Exactly solvable pieces for the mixed-spin (1/2, 1) Heisenberg model on the bond-decorated lonsdaleite lattice, J = (1, 1/2)

Spins 1/2 (A and C sites) and 1 (B sites) sit on the infinite lonsdaleite lattice with an extra site on every bond. Its 3D cell has twelve sites (A1 to A4, B1 to B6, C1, C2), and B3(0,1,0) is B3 shifted by (0,1,0) cells. Each cell's 16 bonds form two symmetry classes:
class 1, J₁ = 1: A1–B1, A1–B2, A1–B3(0,1,0), A2–B1, A2–B2(1,0,0), A2–B3, A3–B4, A3–B5(−1,0,0), A3–B6, A4–B4, A4–B5, A4–B6(0,−1,0) (making sheets)
class 2, J₂ = 1/2: A1–C1, A2–C2, A3–C1, A4–C2(0,0,1) (making three-site paths)
H = Σ J Sᵢ·Sⱼ counts each bond once, with ħ = 1. Bound the ground-state energy per site, e.

Decimal bounds are rounded outwards (lower ones down, upper ones up). Gaps and percentages come from the printed numbers.

Let cₖ be the mean of ⟨S·S⟩ over class k. The classes have 1 and 1/3 bonds per site, so e = c₁ + (1/6)c₂. An operator inequality on a small piece, averaged over its symmetry copies, constrains c₁ and c₂ in any state. Minimizing e under such constraints gives a lower bound. A piece's sites are numbered as listed, and a sum of spins shares its letter with its quantum number.

Single bonds allow −1 ≤ c₁ ≤ 1/2 for spins 1/2 and 1 and −3/4 ≤ c₂ ≤ 1/4 for spins 1/2 and 1/2, so e ≥ −9/8, with the optimum c = (−1, −3/4).

Stars.
(a) On the three-arm star {A1, B1, B2, B3(0,1,0)}, K = S₂+S₃+S₄ and T = S₁+K give S₁·K = (1/2)T(T+1) − (1/2)K(K+1) − 3/8, with minimum −2 at (K, T) = (3, 5/2) (next −3/2 at (2, 3/2), then −1 at (1, 1/2)). Its three bonds of class 1 give 3c₁ ≥ −2, which the last optimum's −3 violates.
(b) On the four-arm star {A1, C1, B1, B2, B3(0,1,0)}, K = S₂+S₃+S₄+S₅ and T = S₁+K give S₁·K = (1/2)T(T+1) − (1/2)K(K+1) − 3/8, with minimum −9/4 at (K, T) = (7/2, 3) (next −7/4 at (5/2, 2), then −5/4 at (3/2, 1)). Its bonds 1–3, 1–4, 1–5 (class 1) and 1–2 (class 2) give 3c₁ + c₂ ≥ −9/4, which the last optimum's −15/4 violates.
By (a) and (b), e = (1/6)(3c₁) + (1/6)(3c₁ + c₂) ≥ −1/3 − 3/8 = −17/24, now at c = (−2/3, −1/4).

Trial states give upper bounds.
Put B1, B2, B3, B4, B5, B6, C1 and C2 down and A1, A2, A3 and A4 up in every cell. Then 12 of 12 and 4 of 4 bonds are antiparallel, so c = (−1/2, −1/4) and e ≤ −13/24 < −0.5416.
On each antiparallel bond, with i up and j down, now apply exp(−2iθ SˣᵢSʸⱼ), and write s = sin θ, u = cos θ. These gates commute, and a partner of spin S shortens a site's mean spin by u^(2S). Summing 2S over a site's partners gives m = 7 (A1, A2, A3, A4) and 2 (B1, B2, B3, B4, B5, B6, C1, C2). With g = uᵐ⁻¹, a gated bond's ⟨S·S⟩ is multiplied by gᵢgⱼ + s(gᵢ + gⱼ):
  c₁ = −(1/2)u⁷ − (1/2)su − (1/2)su⁶
  c₂ = −(1/4)u⁷ − (1/4)su − (1/4)su⁶
At s = 0.24, c ≈ (−0.6232, −0.3116) and e ≤ −0.6751.

Each row keeps the pieces above it, except in the last column. Gaps run from the exact fractions above to the −0.6751 of the gated state, relative to its magnitude.
pieces added | inequalities kept for these pieces (the strongest for each left side) | e ≥ | gap | e ≥ from these and single bonds
single bonds | 4 | −1.1250 | 67% | −1.1250
stars | 5 | −0.7084 | 4.9% | −0.7084
Of the inequalities kept in all rows together, three aren't printed above, as no bound in the table needs them.

So −0.7084 ≤ e ≤ −0.6751. The gated state leaves slack 0.1304 in (a) and 0.0688 in (b). Multiplied by 1/6 and 1/6, that is 65% and 34% of the gap of 0.0333 (99% in all, owing to rounding). With e ≤ −0.6751, the inequalities above force −0.667 ≤ c₁ ≤ −0.600; −0.450 ≤ c₂ ≤ −0.050. Separable pairs have c₁ ≥ −1/2, so there are entangled bonds in class 1.

Varying J₂ alone also uses:
  2c₂ ≥ −1, from equal weights on the two-arm star {C1, A1, A3}
The bound is then a broken line:
J₂ | optimal c | e ≥
0 to 1 | (−2/3, −1/4) | −2/3 − (1/12)J₂
1 to 2 | (−7/12, −1/2) | −7/12 − (1/6)J₂